Band bottom of a rhombohedral array of quantum dots with space group R3̄m

A particle in the infinite continuum has H = −∇²/(4π²) + V. The cell is spanned by two unit vectors 120° apart and a perpendicular one of length 3, with extra translations (2/3, 1/3, 1/3) and (1/3, 2/3, 2/3). With centres in fractional coordinates, V = −1 in a ball of radius 0.32 centred at (0, 0, 0); and V = 0 elsewhere. Bound its least energy E₀.

Bounds are rounded outwards (lower ones down, upper ones up), and each term in a sum's upper bound is rounded up. Percentage widths come from the printed numbers.

The balls fill f = 3×(4π/3)×0.32³/(3×√3/2) ≈ 0.15849 of the cell. So ⟨V⟩ ≈ −0.15849, its variance is σ² ≈ 0.13337, and −1 ≤ E₀ ≤ −0.158. Wave vectors are listed in the reciprocal basis, so exp(2πi G·r) is periodic for integers G = (h, j, l) with j + l − h divisible by 3, and |G|² = (4/3)[h² + hj + j² + (1/12)l²]. The ground state is periodic, and every wave but the constant has kinetic energy t = |G|² ≥ 1. Temple's bound is ⟨V⟩ − σ²/(1 − 1 − ⟨V⟩) ≥ −1.000, no better than min V. Capping all those t at 1 lowers H to 1 + V minus the projector on the constant. So E is a lower bound if 1 + V − E is positive, with harmonic mean at least 1. At E = −0.399 that mean is 1/(0.15849/0.399 + 0.84151/1.399) ≈ 1.0013.

The Fourier coefficients are V(G) = V f F S, where F = 3(sin x − x cos x)/x³ at x = 2π|G| × radius, and S is the mean of exp(−2πi G·r) over the centres. Let w sum |V(G)|² over a set of equivalent G, so that by Parseval the w total σ². Off the constant, H ≥ t − 1, so by the Schur complement any E below 0 with Σ w/(t − 1 − E) ≤ ⟨V⟩ − E is a lower bound. Try E = −0.318, with F and w calculated from unrounded values:

G | count | t | x | F | S | w | w/(t − 0.682) ≤
(0, 0, 3) | 2 | 1 | 2.01 | 0.650 | 1 | 0.02122 | 0.0668
(1, 0, 1) | 6 | 13/9 | 2.42 | 0.526 | 1 | 0.04162 | 0.0546
(0, 1, 2) | 6 | 16/9 | 2.68 | 0.443 | 1 | 0.02960 | 0.0271
(1, 0, 4) | 6 | 28/9 | 3.55 | 0.193 | 1 | 0.00560 | 0.0024
(1, 1, 0) | 6 | 4 | 4.02 | 0.083 | 1 | 0.00103 | 0.0004
(0, 0, 6) | 2 | 4 | 4.02 | 0.083 | 1 | 0.000344 | 0.0002
(0, 1, 5) | 6 | 37/9 | 4.08 | 0.072 | 1 | 0.000771 | 0.0003
(1, 1, 3) | 12 | 5 | 4.50 | −0.0004 | 1 | 3.87×10⁻⁸ | 0.0001

The remaining 0.0332, or 25% of σ², has t ≥ 49/9 and adds at most 0.0070. The total, 0.1589, is under ⟨V⟩ − E ≥ 0.1595, so E₀ ≥ −0.318, which beats −0.399.

In real space, cut out a ball of radius 0.5 around each dot, with a free (Neumann) wall, which can only lower the energy. These don't overlap, and H ≥ 0 between them. At E = −0.351 the radial solution sin(qr)/r has q ≈ 5.062, no node, and u′/u ≈ −3.37 at r = 0.32. The outer solution, with decay rate 3.722 and no slope at the wall, has the lower value −3.38 there. Joined, they make a positive u with Hu ≥ Eu, so E₀ ≥ −0.351, which is no better than −0.318.

Now keep all waves below t = Λ, and write [g] for a function's matrix in them. Schur's bound subtracts ([V²] − [V]²)/(Λ − 1 − E) from [V]. Capping the kinetic energy at Λ replaces [V] by [1/(Λ + V − E)]⁻¹ − Λ + E, since a positive g is at least [1/g]⁻¹. Either way, E is a lower bound if t plus that matrix has no eigenvalue below E.

waves | Λ | Ritz (upper) | Schur | capped | width/(⟨V⟩ − E₀) | time
1 | 1 | −0.15 | −0.46 | −0.40 | 241% | 10 ms
15 | 28/9 | −0.251 | −0.286 | −0.278 | 26% | 6 ms
53 | 52/9 | −0.2597 | −0.2693 | −0.2685 | 8.5% | 12 ms
139 | 12 | −0.2614 | −0.2645 | −0.2643 | 2.8% | 44 ms
405 | 208/9 | −0.2620 | −0.2632 | −0.2632 | 1.2% | 0.4 s
1009 | 385/9 | −0.26229 | −0.26271 | −0.26270 | 0.39% | 3.5 s

So −0.26270 ≤ E₀ ≤ −0.26229. The table's percentages take ⟨V⟩ − E₀ as 0.1038. From 139 waves on, the width falls about as Λ^−1.5. The Ritz state has kinetic energy 0.14, and 40% of its weight in the balls, which fill 16%.

Second-order perturbation theory has Σw/t ≈ 0.0212 + 0.0288 + 0.0167 + 0.0018 + 0.0003 + 0.0001 + 0.0002 + 8×10⁻⁹, plus at most 0.0061. Its energy, in [−0.234, −0.227], is provably too high.

At other strengths:

V scaled by | ⟨V⟩ | capped, one wave | E₀ from 405 waves
−1 | 0.158 | 0.082 | [0.1079, 0.1084]
0.25 | −0.040 | −0.050 | [−0.0446, −0.0444]
1 | −0.158 | −0.399 | [−0.2632, −0.2620]
4 | −0.634 | −3.199 | [−2.500, −2.485]